Testing a trial state with one node for a quadratic-plus-sextic potential in two dimensions

(a) A particle in two dimensions has H = −∇² + V with V = r⁶/4 − r²/2 (ħ²/2m = 1). E₀ < E₁ < … are its levels with angular momentum ℓ = 3. Writing ψ = r³e^(3iθ)f(r) makes f a radial function in 8 dimensions, with ∇²f = f″ + 7f′/r and weight r⁷. The state f = (r² − 5/2)φ with φ = r² e^(−3r²/2) has as many nodes as the eigenfunction of E₁, and mean energy C. Prove or refute the claim E₁ ≤ C.
(b) As in (a), with V = r⁶/4 − 9r², f = (r² − 4)φ and φ = r⁶ e^(−3r²/2).

Bounds are rounded outwards (lower ones down, upper ones up), and C is rounded towards E₁. Gaps and percentages come from the rounded numbers as printed.

(a) The variational principle covers the trial state only if it is orthogonal to the exact lowest state. Here f′/φ = −3r³ + 23r/2 − 5/r. Averaging over the normalized φ², ⟨rⁿ⁺²⟩/⟨rⁿ⟩ = (n + 12)/6, so ⟨1/r²⟩ = 3/5, ⟨r²⟩ = 2, ⟨r⁴⟩ = 14/3, ⟨r⁶⟩ = 112/9, ⟨r⁸⟩ = 112/3 and ⟨r¹⁰⟩ = 1120/9. Then
  norm = ⟨r⁴ − 5r² + 25/4⟩ = 14/3 − 10 + 25/4 = 11/12
  kinetic = ⟨9r⁶ − 69r⁴ + 649r²/4 − 115 + 25/r²⟩ = 112 − 322 + 649/2 − 115 + 15 = 29/2
  potential = ⟨r¹⁰/4 − 5r⁸/4 + 17r⁶/16 + 5r⁴/2 − 25r²/8⟩ = 280/9 − 140/3 + 119/9 + 35/3 − 25/4 = 37/12
so C = (29/2 + 37/12)/(11/12) = 211/11 < 19.19.

Let ξ = P exp(−∫W dr) have one node. States that vanish at ξ's node form a subspace of codimension one, on which Barta's argument works on each side, so E₁ ≥ inf U with U = Hξ/ξ = V + div W − W² + (2WP′ − ∇²P)/P and div W = W′ + 7W/r. W is chosen to cancel the pole, and primes mean d/dr. Take P = r² − 28/15 and W = r³/3 + 479r/315. Then
  2WP′ − ∇²P = 4r⁴/3 + 1916r²/315 − 16 = (4r²/3 + 60/7)(r² − 28/15)
  V + div W − W² = 5r⁶/36 − 958r⁴/945 + 103393r²/198450 + 3832/315
  U = 5r⁶/36 − 958r⁴/945 + 367993r²/198450 + 6532/315
  U − 311/15 = (5/36)r²(r² − 1916/525)² + 493r²/110250 + 1/315 ≥ 0
so E₁ ≥ 311/15 > 20.73. That exceeds C, so the claim is false.

A second Ritz value is always an upper bound. Take φ = r e^(−3r²/2) and the orthogonal χ = (r² − 5/3)φ. Matrix elements are taken as (g, Hh) = ∫(g′h′ + Vgh). Averaging over the normalized φ², ⟨rⁿ⁺²⟩/⟨rⁿ⟩ = (n + 10)/6, so ⟨1/r²⟩ = 3/4, ⟨r²⟩ = 5/3, ⟨r⁴⟩ = 10/3, ⟨r⁶⟩ = 70/9, ⟨r⁸⟩ = 560/27 and ⟨r¹⁰⟩ = 560/9. Then
  (φ, Hφ) = ⟨r⁶/4 + 17r²/2 − 6 + 1/r²⟩ = 35/18 + 85/6 − 6 + 3/4 = 391/36
  (φ, Hχ) = ⟨r⁸/4 − 5r⁶/12 + 17r⁴/2 − 157r²/6 + 13 − 5/(3r²)⟩ = 140/27 − 175/54 + 85/3 − 785/18 + 13 − 5/4 = −19/12
  (χ, Hχ) = ⟨r¹⁰/4 − 5r⁸/6 + 331r⁶/36 − 139r⁴/3 + 1307r²/18 − 80/3 + 25/(9r²)⟩ = 140/9 − 1400/81 + 11585/162 − 1390/9 + 6535/54 − 80/3 + 25/12 = 3815/324
  ‖χ‖² = ⟨r⁴ − 10r²/3 + 25/9⟩ = 10/3 − 50/9 + 25/9 = 5/9
The Ritz values solve (E − 391/36)(E − 763/36) = 361/80, so E₀ ≤ 577/36 − √((31/6)² + 361/80) < 10.45 and E₁ ≤ 577/36 + √((31/6)² + 361/80) < 21.62.

So 20.73 ≤ E₁ ≤ 21.62, a gap of 8.2% of the spacing E₁ − E₀ (10.9). Numerically (uncertified) E₁ ≈ 21.313. On the same scale the lower bound misses it by 5.3%, and the upper by 2.8%.

(b) Here f′/φ = −3r³ + 20r − 24/r. Averaging over the normalized φ², ⟨rⁿ⁺²⟩/⟨rⁿ⟩ = (n + 20)/6, so ⟨1/r²⟩ = 1/3, ⟨r²⟩ = 10/3, ⟨r⁴⟩ = 110/9, ⟨r⁶⟩ = 440/9, ⟨r⁸⟩ = 5720/27 and ⟨r¹⁰⟩ = 80080/81. Then
  norm = ⟨r⁴ − 8r² + 16⟩ = 110/9 − 80/3 + 16 = 14/9
  kinetic = ⟨9r⁶ − 120r⁴ + 544r² − 960 + 576/r²⟩ = 440 − 4400/3 + 5440/3 − 960 + 192 = 56/3
  potential = ⟨r¹⁰/4 − 2r⁸ − 5r⁶ + 72r⁴ − 144r²⟩ = 20020/81 − 11440/27 − 2200/9 + 880 − 480 = −1700/81
so C = (56/3 − 1700/81)/(14/9) = −94/63 < −1.49.

Take P = r² − 16/5 and W = r³/2 − 7r/20. Then
  2WP′ − ∇²P = 2r⁴ − 7r²/5 − 16 = (2r² + 5)(r² − 16/5)
  V + div W − W² = 7r⁴/20 − 1649r²/400 − 14/5
  U = 7r⁴/20 − 849r²/400 + 11/5
  U + 51/50 = 7r⁴/20 − 849r²/400 + 161/50 = (7/20)(r² − 849/280)² + 479/224000 ≥ 0
so E₁ ≥ −51/50 = −1.02. That exceeds C, so the claim is false.

Take φ = r⁴ e^(−3r²/2) and the orthogonal χ = (r² − 8/3)φ. Averaging over the normalized φ², ⟨rⁿ⁺²⟩/⟨rⁿ⟩ = (n + 16)/6, so ⟨1/r²⟩ = 3/7, ⟨r²⟩ = 8/3, ⟨r⁴⟩ = 8, ⟨r⁶⟩ = 80/3, ⟨r⁸⟩ = 880/9 and ⟨r¹⁰⟩ = 3520/9. Then
  (φ, Hφ) = ⟨r⁶/4 − 24 + 16/r²⟩ = 20/3 − 24 + 48/7 = −220/21
  (φ, Hχ) = ⟨r⁸/4 − 2r⁶/3 − 30r² + 88 − 128/(3r²)⟩ = 220/9 − 160/9 − 80 + 88 − 128/7 = −76/21
  (χ, Hχ) = ⟨r¹⁰/4 − 4r⁸/3 + 16r⁶/9 − 36r⁴ + 196r² − 896/3 + 1024/(9r²)⟩ = 880/9 − 3520/27 + 1280/27 − 288 + 1568/3 − 896/3 + 1024/21 = −80/189
  ‖χ‖² = ⟨r⁴ − 16r²/3 + 64/9⟩ = 8 − 128/9 + 64/9 = 8/9
The Ritz values solve (E + 220/21)(E + 10/21) = 722/49, so E₀ ≤ −115/21 − √(5² + 722/49) < −11.77 and E₁ ≤ −115/21 + √(5² + 722/49) = √1947/7 − 115/21 < 0.83.

So −1.02 ≤ E₁ ≤ 0.83, a gap of 15% of the spacing E₁ − E₀ (12.0). Numerically (uncertified) E₁ ≈ 0.000. On the same scale the lower bound misses it by 8.5%, and the upper by 6.9%.